Weighted clusters for the spin-1/2 XY model on the pendant-spin hexagonal close-packed lattice, J = (1, 1, 1), Δ = 0

Spins 1/2 sit on the infinite hexagonal close-packed lattice with one extra site hanging from every site. Its 3D cell has four sites (A1, A2, B1, B2), and A1(1,0,0) is A1 shifted by (1,0,0) cells. Each cell's 14 bonds form three symmetry classes:
class 1, J₁ = 1: A1–A1(1,0,0), A1–A1(0,1,0), A1–A1(1,1,0), A2–A2(1,0,0), A2–A2(0,1,0), A2–A2(1,1,0) (in a layer, making sheets)
class 2, J₂ = 1: A1–A2, A1–A2(−1,0,0), A1–A2(0,1,0), A1–A2(0,0,−1), A1–A2(−1,0,−1), A1–A2(0,1,−1) (between layers, making a connected net)
class 3, J₃ = 1: A1–B1, A2–B2 (to the pendant sites, making dimers)
H = Σ J (SˣᵢSˣⱼ + SʸᵢSʸⱼ + Δ SᶻᵢSᶻⱼ) counts each bond once, with Δ = 0 and ħ = 1. Bound the ground-state energy per site, e.

Bounds are rounded outwards (lower ones down, upper ones up), and a tiny safety margin can shift even round values. Unless stated otherwise, gaps and percentages come from the printed numbers.

Let t₁, t₂, t₃ be the means of ⟨SˣSˣ + SʸSʸ⟩ over each class and z₁, z₂, z₃ those of ⟨SᶻSᶻ⟩ over each class. Then e = 1.5 t₁ + 1.5 t₂ + 0.5 t₃. One bond splits by its total Sᶻ, with levels −0.5, 0.5, 0. Term by term, e ≥ −(7/2) × 0.5 = −1.7500.

Any state bounds e from above. These repeat a unit along the given cell vectors, perhaps with commuting or disjoint gates on top, so that interval arithmetic can evaluate them on the infinite lattice.
optimized unit | repeated by | e ≤
eight unentangled spins | (1,2,0) (1,0,0) (0,0,1) | −0.375 + 10⁻⁶
eight spins with 28 commuting gates exp(−iθSᶻSᶻ), one a bond, in local axes | (1,2,0) (1,0,0) (0,0,1) | −0.4184
one 16-site cluster | (2,2,0) (1,0,1) (1,0,−1) | −0.4046
one 16-site cluster joined by two 4-site gates | (2,0,0) (0,2,0) (0,0,1) | −0.4128

For Anderson's cluster bound, spread one cell's total couplings, 6 for t₁, 6 for t₂, 2 for t₃, 0 for z₁, 0 for z₂ and 0 for z₃, over the matching terms in a cluster, to make an operator W. Averaged over its symmetry copies, ⟨W⟩ = 4e in the ground state, so e ≥ λ/4 for its lowest eigenvalue λ. The weights can be tuned, and other terms added with weights that cancel over equivalent places, since neither changes that average. These are six of 45 clusters tried with tuned weights, each the best trade-off of bound and simplicity in its size range, except V, picked as a weaker contrast:
I, a class-1 triangle with three of its 26 neighbours: A1, A1(1,0,0), A1(0,−1,0), B1(1,0,0), A2, A2(0,0,−1)
II, a class-1 bond with six of its 20 neighbours: A1, A1(1,0,0), A1(0,−1,0), A1(1,1,0), A2, A2(0,0,−1), B1, B1(1,0,0)
III, a class-2 bond with eight of its 20 neighbours: A1, A2, B1, B2, A1(0,0,1), A2(0,0,−1), A1(1,0,0), A1(0,−1,0), A2(−1,0,0), A2(0,1,0)
IV, a class-3 bond with ten of its twelve neighbours: A1, B1, A1(−1,−1,0), A1(−1,0,0), A2(−1,0,0), A2(−1,0,−1), A2(0,1,0), A2(0,1,−1), A1(0,1,0), A1(1,1,0), A2, A2(0,0,−1)
V, A1 with seven of its 13 neighbours and four further sites: A1, B1, A2, A2(−1,0,0), A2(0,1,0), A2(0,0,−1), A2(−1,0,−1), A2(0,1,−1), A1(0,0,1), A1(0,0,−1), B1(0,0,1), B1(0,0,−1)
VI, A1 with its 13 neighbours: A1, B1, A1(1,0,0), A1(−1,0,0), A1(0,1,0), A1(0,−1,0), A1(1,1,0), A1(−1,−1,0), A2, A2(−1,0,0), A2(0,1,0), A2(0,0,−1), A2(−1,0,−1), A2(0,1,−1)

The table has certified lower bounds on e, with the number of free weights in brackets. The gap is from a row's best bound to the best trial state's energy, relative to that energy's magnitude, 0.4184.
cluster | sites | bonds by class | equal weights | tuned weights | added pair terms | added four-site terms | gap | seconds
I | 6 | 3+6+1 | −0.5916 | −0.5532 (4) | none free | −0.5504 (14) | 32% | 0.5
II | 8 | 5+6+2 | −0.6129 | −0.5381 (6) | −0.5342 (10) | −0.5315 (46) | 27% | 1
III | 10 | 6+11+2 | −0.5585 | −0.5195 (8) | −0.5161 (12) | not run | 23% | 1
IV | 12 | 13+14+1 | −0.6149 | −0.4977 (16) | −0.4970 (28) | not run | 19% | 5
V | 12 | 6+12+3 | −0.5885 | −0.5820 (4) | −0.5790 (10) | −0.5782 (58) | 38% | 5
VI | 14 | 18+18+1 | −0.6364 | −0.4882 (8) | none free | not run | 17% | 9
On VI, tuned weights close 68% of the gap from −0.6364 and added pair terms none. The 10 sites of III beat the 12 of V by 0.0621.

Number the sites of III from 1 to 10. Each row's terms share its weight evenly.
for | terms | equal weight | mean in a ground state of that W | tuned weight
t₁ | 1–7, 1–8, 2–9, 2–10 | 4 | −0.257 | 4.31
t₁ | 7–8, 9–10 | 2 | 0.192 | 1.69
t₂ | 1–2 | 6/11 | 0.176 | 1.49
t₂ | 1–6, 2–5 | 12/11 | 0.187 | 1
t₂ | 1–9, 1–10, 2–7, 2–8 | 24/11 | −0.217 | 2.38
t₂ | 5–9, 5–10, 6–7, 6–8 | 24/11 | −0.327 | 1.13
t₃ | 1–3, 2–4 | 2 | −0.351 | 2
z₁ | 1–7, 1–8, 2–9, 2–10 | 0 | −0.066 | 0.72
z₁ | 7–8, 9–10 | 0 | 0.058 | −0.72
z₂ | 1–2 | 0 | 0.014 | −0.2
z₂ | 1–6, 2–5 | 0 | 0.029 | 0.02
z₂ | 1–9, 1–10, 2–7, 2–8 | 0 | −0.026 | 0.46
z₂ | 5–9, 5–10, 6–7, 6–8 | 0 | −0.129 | −0.28
z₃ | 1–3, 2–4 | 0 | −0.108 | 0
Equal weights let t₂ be −0.327 on 5–9 but 0.187 on the equivalent 1–6. Tuning gives these two terms the weights 0.28 and 0.50, and both means become −0.094 in a mixture of the tuned W's lowest states. For total Sᶻ = 0, 1, 2, 3, 4, W's lowest levels are −2.0776, −2.0783, −2.0126, −1.9930, −1.2470, and no other sector goes below the least of them. With these rounded weights, interval Cholesky factorization proves W ≥ −2.0783, so e ≥ −0.5196. The table's −0.5195 comes from a separate certificate, with the weights tuned to seven decimals.

That optimum still tells apart operators that the lattice makes equivalent. Added terms equalize the sets (a) and (b) in turn.
set | added terms | mean just before its turn | weight
(a) | SˣSˣ + SʸSʸ on 1–4, 2–3 | 0.066 | −0.425
(a) | SˣSˣ + SʸSʸ on 3–6, 4–5 | 0.087 | 0.137
(a) | SˣSˣ + SʸSʸ on 3–9, 3–10, 4–7, 4–8 | 0.113 | 0.288
(b) | Sᶻ₁Sᶻ₄, Sᶻ₂Sᶻ₃ | −0.001 | 0.181
(b) | Sᶻ₄Sᶻ₅, Sᶻ₃Sᶻ₆ | 0.006 | 0.103
(b) | Sᶻ₄Sᶻ₇, Sᶻ₄Sᶻ₈, Sᶻ₃Sᶻ₉, Sᶻ₃Sᶻ₁₀ | −0.021 | −0.284
The 14 earlier weights are now 4.391, 1.609, 1.22, 0.982, 2.907, 0.891, 2, 0.684, −0.684, 0.069, 0.145, 0.045, −0.259, 0. With this rounding, W ≥ −2.0642, so e ≥ −0.5161, a gain of 0.0035. With unrounded weights, the two steps bring 73% and 27% of the gain.

The best lower bound is the table's entry for VI with tuned weights, whose certificate isn't printed. So −0.4882 ≤ e ≤ −0.4184, which is 0.0434 to 0.1132 below the unentangled state's −0.375.
uncertified mean | optimum of cluster VI | best trial state | difference × coefficient in e
t₁ | −0.0992 | −0.0895 | 0.0146
t₂ | −0.0998 | −0.0895 | 0.0155
t₃ | −0.3796 | −0.3000 | 0.0398
z₁ | −0.0103 | −0.0094 | 0.0000
z₂ | −0.0099 | −0.0094 | 0.0000
z₃ | −0.1297 | −0.0587 | 0.0000
The last column adds up to 0.0699, which differs from cluster VI's gap of 0.0698 owing to rounding.

Retuning cluster IV, without added terms, at other values of Δ gives these bounds, beside some of its uncertified means:
Δ | e ≥ | z₁ | z₂ | z₃
−0.6 | −0.5251 | 0.25 | 0.25 | 0.25
−0.4 | −0.4584 | −0.01 | −0.004 | −0.11
−0.2 | −0.4768 | −0.02 | −0.01 | −0.12
0.2 | −0.5211 | −0.03 | −0.01 | −0.13
0.4 | −0.5482 | −0.03 | −0.02 | −0.14
0.8 | −0.6124 | −0.04 | −0.03 | −0.16
Used as a trial state at another Δ, the original ground state has energy e + (1.5 z₁ + 1.5 z₂ + 0.5 z₃)(Δ), which can't be below that row's bound. Since e ≤ −0.4184, Δ = 0.8 gives 1.5 z₁ + 1.5 z₂ + 0.5 z₃ ≥ (−0.6124 + 0.4184)/0.8 ≥ −0.243 and Δ = −0.4 gives 1.5 z₁ + 1.5 z₂ + 0.5 z₃ ≤ (−0.4584 + 0.4184)/(−0.4) ≤ 0.100.